A hexagon in the magnetic field B = 0.8

The vertices are (0, 0), (5, 2), (9, 4), (9, 5), (3, 7) and (0, 1). Bound the lowest eigenvalue λ₁ of the continuum (−i∇ − A)², with curl A = B and hard walls.

Bounds, including that on |A|, are rounded outwards (lower ones down, upper ones up). Percentages come from the printed bounds.

The flux is 0.8×31/2π = 3.95 quanta. Take A = B(0.1x − 0.6y + 1.8, 0.4x − 0.1y − 1.1).

corner | A/B | squared
(0, 0) | (1.8, −1.1) | 4.45
(5, 2) | (1.1, 0.7) | 1.7
(9, 4) | (0.3, 2.1) | 4.5
(9, 5) | (−0.3, 2) | 4.09
(3, 7) | (−2.1, −0.6) | 4.77
(0, 1) | (1.2, −1.2) | 2.88

So |A| ≤ 2.19B, and by the triangle inequality no √λₙ moves faster than 2.19 per unit of B. If the bound so carried for level n exceeds Ritz value n − 1, Lehmann–Goerisch restores tight lower bounds below n. Each step thus spends at least one level. At B = 0, where Lehmann–Goerisch starts the chain from Liu's bound on a higher level, 0.78733 ≤ λ₁ ≤ 0.78734. Each row carries one bound to the next field, checks it against the Ritz value below it, and encloses λ₁ there.

at the old B | new B | carried bound | Ritz | λ₁
λ₃₄ ≥ 16.65 | 0.005 | (√16.65 − 0.01095)² ≥ 16.56 | λ₃₃ ≤ 16.20 | 0.7873 to 0.7874
λ₃₂ ≥ 15.65 | 0.01 | (√15.65 − 0.01095)² ≥ 15.56 | λ₃₁ ≤ 15.34 | 0.7873 to 0.7874
λ₃₀ ≥ 14.91 | 0.02 | (√14.91 − 0.0219)² ≥ 14.74 | λ₂₉ ≤ 14.42 | 0.7874 to 0.7875
λ₂₈ ≥ 13.98 | 0.03 | (√13.98 − 0.0219)² ≥ 13.81 | λ₂₇ ≤ 13.53 | 0.7876 to 0.7877
λ₂₆ ≥ 13.13 | 0.045 | (√13.13 − 0.03285)² ≥ 12.89 | λ₂₅ ≤ 12.62 | 0.7881 to 0.7882
λ₂₄ ≥ 12.39 | 0.08 | (√12.39 − 0.07665)² ≥ 11.85 | λ₂₃ ≤ 11.74 | 0.7898 to 0.7899
λ₂₃ ≥ 11.62 | 0.09 | (√11.62 − 0.0219)² ≥ 11.47 | λ₂₂ ≤ 11.31 | 0.7905 to 0.7906
λ₂₂ ≥ 11.22 | 0.115 | (√11.22 − 0.05475)² ≥ 10.85 | λ₂₁ ≤ 10.72 | 0.7926 to 0.7927
λ₂₁ ≥ 10.65 | 0.135 | (√10.65 − 0.0438)² ≥ 10.36 | λ₂₀ ≤ 10.26 | 0.7946 to 0.7947
λ₂₀ ≥ 10.18 | 0.145 | (√10.18 − 0.0219)² ≥ 10.04 | λ₁₉ ≤ 9.932 | 0.7957 to 0.7958
λ₁₈ ≥ 9.746 | 0.2 | (√9.746 − 0.12045)² ≥ 9.008 | λ₁₇ ≤ 8.939 | 0.8032 to 0.8033
λ₁₇ ≥ 8.869 | 0.225 | (√8.869 − 0.05475)² ≥ 8.545 | λ₁₆ ≤ 8.488 | 0.8075 to 0.8076
λ₁₆ ≥ 8.442 | 0.265 | (√8.442 − 0.0876)² ≥ 7.940 | λ₁₅ ≤ 7.864 | 0.8152 to 0.8153
λ₁₄ ≥ 7.754 | 0.325 | (√7.754 − 0.1314)² ≥ 7.039 | λ₁₃ ≤ 7.007 | 0.8292 to 0.8293
λ₁₃ ≥ 6.973 | 0.34 | (√6.973 − 0.03285)² ≥ 6.800 | λ₁₂ ≤ 6.770 | 0.8331 to 0.8332
λ₁₂ ≥ 6.741 | 0.405 | (√6.741 − 0.14235)² ≥ 6.022 | λ₁₁ ≤ 5.968 | 0.8521 to 0.8522
λ₁₁ ≥ 5.957 | 0.415 | (√5.957 − 0.0219)² ≥ 5.850 | λ₁₀ ≤ 5.820 | 0.8553 to 0.8554
λ₁₀ ≥ 5.802 | 0.475 | (√5.802 − 0.1314)² ≥ 5.186 | λ₉ ≤ 5.150 | 0.8760 to 0.8761
λ₉ ≥ 5.140 | 0.535 | (√5.140 − 0.1314)² ≥ 4.561 | λ₈ ≤ 4.519 | 0.8993 to 0.8994
λ₇ ≥ 4.407 | 0.625 | (√4.407 − 0.1971)² ≥ 3.618 | λ₆ ≤ 3.562 | 0.9390 to 0.9391
λ₆ ≥ 3.560 | 0.665 | (√3.560 − 0.0876)² ≥ 3.237 | λ₅ ≤ 3.189 | 0.9584 to 0.9585
λ₅ ≥ 3.187 | 0.725 | (√3.187 − 0.1314)² ≥ 2.735 | λ₄ ≤ 2.693 | 0.9894 to 0.9895
λ₄ ≥ 2.691 | 0.8 | (√2.691 − 0.16425)² ≥ 2.179 | λ₃ ≤ 2.023 | 1.03132 to 1.03133

After 23 steps with 806 quintic functions (11 s), 1.03132 ≤ λ₁ ≤ 1.03133, a width of 0.0041% of the magnetic shift, which is about 1.03133 − 0.78733 = 0.244. Also 1.471 ≤ λ₂ ≤ 1.472 and 2.022 ≤ λ₃ ≤ 2.023. The Landau bound λ₁ ≥ B reaches 78% of λ₁, and the diamagnetic bound, which is the field-free 0.78733, reaches 76%. Uncertified, the field-free state has the position covariance C ≈ [1.17, 0.248; 0.248, 0.766], so its shift B² det C/tr C ≈ 0.276 in the best linear gauge is 1.13 times the true one.